A one-dimensional cluster A₂B₂C with contact forces

The real line holds two bosons A of mass 9, two bosons B of mass 5 and a fixed centre C. H = Σpᵢ²/2mᵢ + Σgᵢⱼδ(xᵢ − xⱼ) over ten pairs (ħ = 1), where g(AA) = −2, g(AB) = −1, g(AC) = −4, g(BB) = 1 and g(BC) = 0. Is A₂B₂C stable, and where is the bottom E of its spectrum?

Decimal bounds, including those on the margin of stability, are rounded outwards (lower ones down, upper ones up). Percentages come from the printed bounds.

A pair of reduced mass μ has the cusp exp(−κ|x|), with κ = −μg: κ(AA) = 2 × 9/2 = 9, κ(AB) = 1 × 45/14 = 45/14, κ(AC) = 4 × 9 = 36, κ(BB) = −1 × 5/2 = −5/2 and κ(BC) = 0 × 5 = 0. So A₂ is bound at −½ × 9 × 2 = −9, AB is bound at −½ × 45/14 × 1 = −45/28 and AC is bound at −½ × 36 × 4 = −72.

Share each particle's kinetic energy equally among its attractive pairs (four for A, two for B), which then have reduced masses μ(AA) = 18, μ(AB) = 180/23 and μ(AC) = 36. Dropping the BB repulsion leaves E ≥ −Σμg²/2 = −14436/23 ≥ −627.6522.

Barta: E is at least the least Hψ/ψ of any positive ψ. The product ψ of the ten cusps cancels every δ, and decays in each gap at the rate a = Σκ of the pairs spanning it. With vᵢ = −∂ᵢ ln ψ/mᵢ, the 16 orderings up to reflection have
ordering | a | v | Hψ/ψ = −Σ½mv² | probability
AABBC | 360/7, 594/7, 1063/14, 72 | −40/7, −26/7, 25/14, 11/14, 0 | −6119/28 | 0.0007
AABCB | 360/7, 594/7, 1063/14, 55/14 | −40/7, −26/7, 25/14, 0, 11/14 | −6119/28 | 0.0134
AACBB | 360/7, 594/7, 90/7, 55/14 | −40/7, −26/7, 0, 25/14, 11/14 | −6119/28 | 0.0792
ABABC | 360/7, 685/14, 1063/14, 72 | −40/7, 1/2, −3, 11/14, 0 | −5309/28 | 0.0013
ABACB | 360/7, 685/14, 1063/14, 55/14 | −40/7, 1/2, −3, 0, 11/14 | −5309/28 | 0.0233
ABBAC | 360/7, 685/14, 360/7, 72 | −40/7, 1/2, −1/2, −16/7, 0 | −33653/196 | 0.0019
ABBCA | 360/7, 685/14, 360/7, 360/7 | −40/7, 1/2, −1/2, 0, 40/7 | −57845/196 | 0.0026
ABCAB | 360/7, 685/14, 685/14, 55/14 | −40/7, 1/2, 0, 5, 11/14 | −7325/28 | 0.0361
ABCBA | 360/7, 685/14, 685/14, 360/7 | −40/7, 1/2, 0, −1/2, 40/7 | −57845/196 | 0.0014
ACABB | 360/7, 360/7, 90/7, 55/14 | −40/7, 0, 30/7, 25/14, 11/14 | −6695/28 | 0.1307
ACBAB | 360/7, 360/7, 685/14, 55/14 | −40/7, 0, 1/2, 5, 11/14 | −7325/28 | 0.0343
BAABC | 55/14, 685/14, 1063/14, 72 | −11/14, −5, −3, 11/14, 0 | −30593/196 | 0.0166
BAACB | 55/14, 685/14, 1063/14, 55/14 | −11/14, −5, −3, 0, 11/14 | −30593/196 | 0.3045
BABAC | 55/14, 685/14, 360/7, 72 | −11/14, −5, −1/2, −16/7, 0 | −3869/28 | 0.0245
BACAB | 55/14, 685/14, 685/14, 55/14 | −11/14, −5, 0, 5, 11/14 | −44705/196 | 0.2362
BBAAC | 55/14, 90/7, 360/7, 72 | −11/14, −25/14, −30/7, −16/7, 0 | −3239/28 | 0.0933
The least value, in ABBCA and ABCBA, proves E ≥ −57845/196 ≥ −295.1276. The probabilities go as 1/Πa, halved for ABCBA and BACAB with no separate mirror image, and averaging with their unrounded values gives E ≤ −194.4010.

The v need not be a gradient. Squaring ∂ᵢ + mᵢvᵢ proves E ≥ −max Σ½mv² whenever the separation speeds of two neighbours, before and after their exchange, add up to at least −2g: 4 for AA, 2 for AB, 8 for AC, −2 for BB and 0 for BC. The centre C keeps v = 0. The optimum rounds to this, with v reversed and negated in mirror images.
ordering | v | Σ½mv²
AABBC | −5.46, −3.46, 1.99, 0.99, 0 | 200.3749
AABCB | −5.47, −3.47, 1.86, 0, 0.99 | 199.92735
AACBB | −5.48, −3.48, 0, 1.86, 0.86 | 200.1316
ABABC | −5.68, 0.05, −3.4, 1.16, 0 | 200.57105
ABACB | −5.64, −0.14, −3.47, 0, 1.16 | 200.74025
ABBAC | −5.68, 0.11, −0.89, −3.45, 0 | 200.75255
ABBCA | −4.85, 0.45, −0.55, 0, 4.55 | 200.275
ABCAB | −4.8, 0.19, 0, 4.53, 1.28 | 200.2103
ABCBA | −4.7, 0.55, 0, −0.55, 4.7 | 200.3225
ACABB | −4.62, 0, 4.52, 1.99, 0.99 | 200.3371
ACBAB | −4.59, 0, 0.19, 4.72, 1.42 | 200.1905
BAABC | −1.72, −5.45, −3.45, 1.42, 0 | 199.6595
BAACB | −1.93, −5.43, −3.43, 0, 1.42 | 199.97735
BABAC | −1.77, −5.56, −0.54, −3.41, 0 | 199.9989
BACAB | −1.58, −4.57, 0, 4.57, 1.58 | 200.4461
BBAAC | −1.36, −2.36, −5.38, −3.38, 0 | 200.2076
In BAACB, for instance, BA has −3.5 + 5.5 = 2 with ABACB, AA has 2 × 2 = 4, AC has 3.43 + 4.57 = 8 with BACAB and CB has 1.42 − 1.42 = 0 with BAABC. Hence E ≥ −200.75255.

For an upper bound, let the rate in a gap depend freely on the two groups that it separates: a = 47.2 for A–AB₂C, 6.6 for B–A₂BC, 83.4 for C–A₂B₂, 81.4 for A₂–B₂C, 50.4 for AB–ABC, 55.6 for AC–AB₂, 15.5 for B₂–A₂C and 81.4 for BC–A₂B.
ordering | probability | v | Σ½mv² | contacts Σga
AABBC | 0.0016 | −236/45, −3.8, 0, −0.4, 0 | 189.1 | −94.4 − 81.4 + 81.4 = −94.4
AABCB | 0.0204 | −236/45, −3.8, 0, 0, 1.32 | 193.1 | −94.4 − 81.4 = −175.8
AACBB | 0.1074 | −236/45, −3.8, 0, 1.78, 1.32 | 201.0 | −94.4 − 325.6 + 6.6 = −413.4
ABABC | 0.0026 | −236/45, −0.64, −31/9, −0.4, 0 | 178.6 | −47.2 − 50.4 − 81.4 = −179
ABACB | 0.0330 | −236/45, −0.64, −31/9, 0, 1.32 | 182.5 | −47.2 − 50.4 − 325.6 = −423.2
ABBAC | 0.0038 | −236/45, −0.64, −1.04, −139/45, 0 | 170.4 | −47.2 + 50.4 − 55.6 − 333.6 = −386
ABBCA | 0.0068 | −236/45, −0.64, −1.04, 0, 236/45 | 251.3 | −47.2 + 50.4 − 188.8 = −185.6
ABCAB | 0.0533 | −236/45, −0.64, 0, 73/15, 1.32 | 235.7 | −47.2 − 201.6 − 6.6 = −255.4
ABCBA | 0.0037 | −236/45, −0.64, 0, 0.64, 236/45 | 249.6 | −47.2 − 47.2 = −94.4
ACABB | 0.1572 | −236/45, 0, 401/90, 1.78, 1.32 | 225.4 | −188.8 − 222.4 − 15.5 + 6.6 = −420.1
ACBAB | 0.0483 | −236/45, 0, 1.04, 73/15, 1.32 | 237.4 | −188.8 − 50.4 − 6.6 = −245.8
BAABC | 0.0187 | −1.32, −73/15, −31/9, −0.4, 0 | 164.7 | −6.6 − 100.8 − 81.4 = −188.8
BAACB | 0.2361 | −1.32, −73/15, −31/9, 0, 1.32 | 168.7 | −6.6 − 100.8 − 325.6 = −433
BABAC | 0.0274 | −1.32, −73/15, −1.04, −139/45, 0 | 156.6 | −6.6 − 50.4 − 55.6 − 333.6 = −446.2
BACAB | 0.1907 | −1.32, −73/15, 0, 73/15, 1.32 | 221.9 | −6.6 − 201.6 − 201.6 − 6.6 = −416.4
BBAAC | 0.0890 | −1.32, −1.78, −401/90, −139/45, 0 | 144.5 | 6.6 − 15.5 − 111.2 − 333.6 = −453.7
The unrounded entries give E ≤ −197.4799, and sums of 3, 8 and 24 such functions, with identical particles told apart and then symmetrized, give −197.7888, −198.3433 and −198.6004 (3.7 s).

Against E ≤ −198.6004, relative gaps are 216% for shared kinetic energy, 49% for Barta and 0.82% for the unrounded v, whose bound is −200.2220 (40 ms). Dropping the BB repulsion lowers that to −203.735. Uncertified, the optimum's multipliers (and the trial state) give probability 0.195 (0.224) to BAACB, 0.178 (0.189) to BACAB and 0.181 (0.164) to ACABB, the trial state's three likeliest orderings, while ⟨δ⟩ is 24.97 (24.28) for AA, 6.89 (6.48) for AB, 40.70 (40.60) for AC, 2.66 (2.98) for BB and 6.54 (6.57) for BC.

The same bound on the fragments gives thresholds of at least −195.2578 for B + A₂BC, at least −186.7778 for B₂ + A₂C, at least −76.0630 for AB + ABC, at least −75.4288 for A + AB₂C, at least −74.6183 for AC + AB₂, at least −18.3593 for C + A₂B₂, at least −14.7786 for BC + A₂B and −9 for A₂ + B₂C. So A₂B₂C is stable, by at least 3.3426, or about 1.7% of |E|.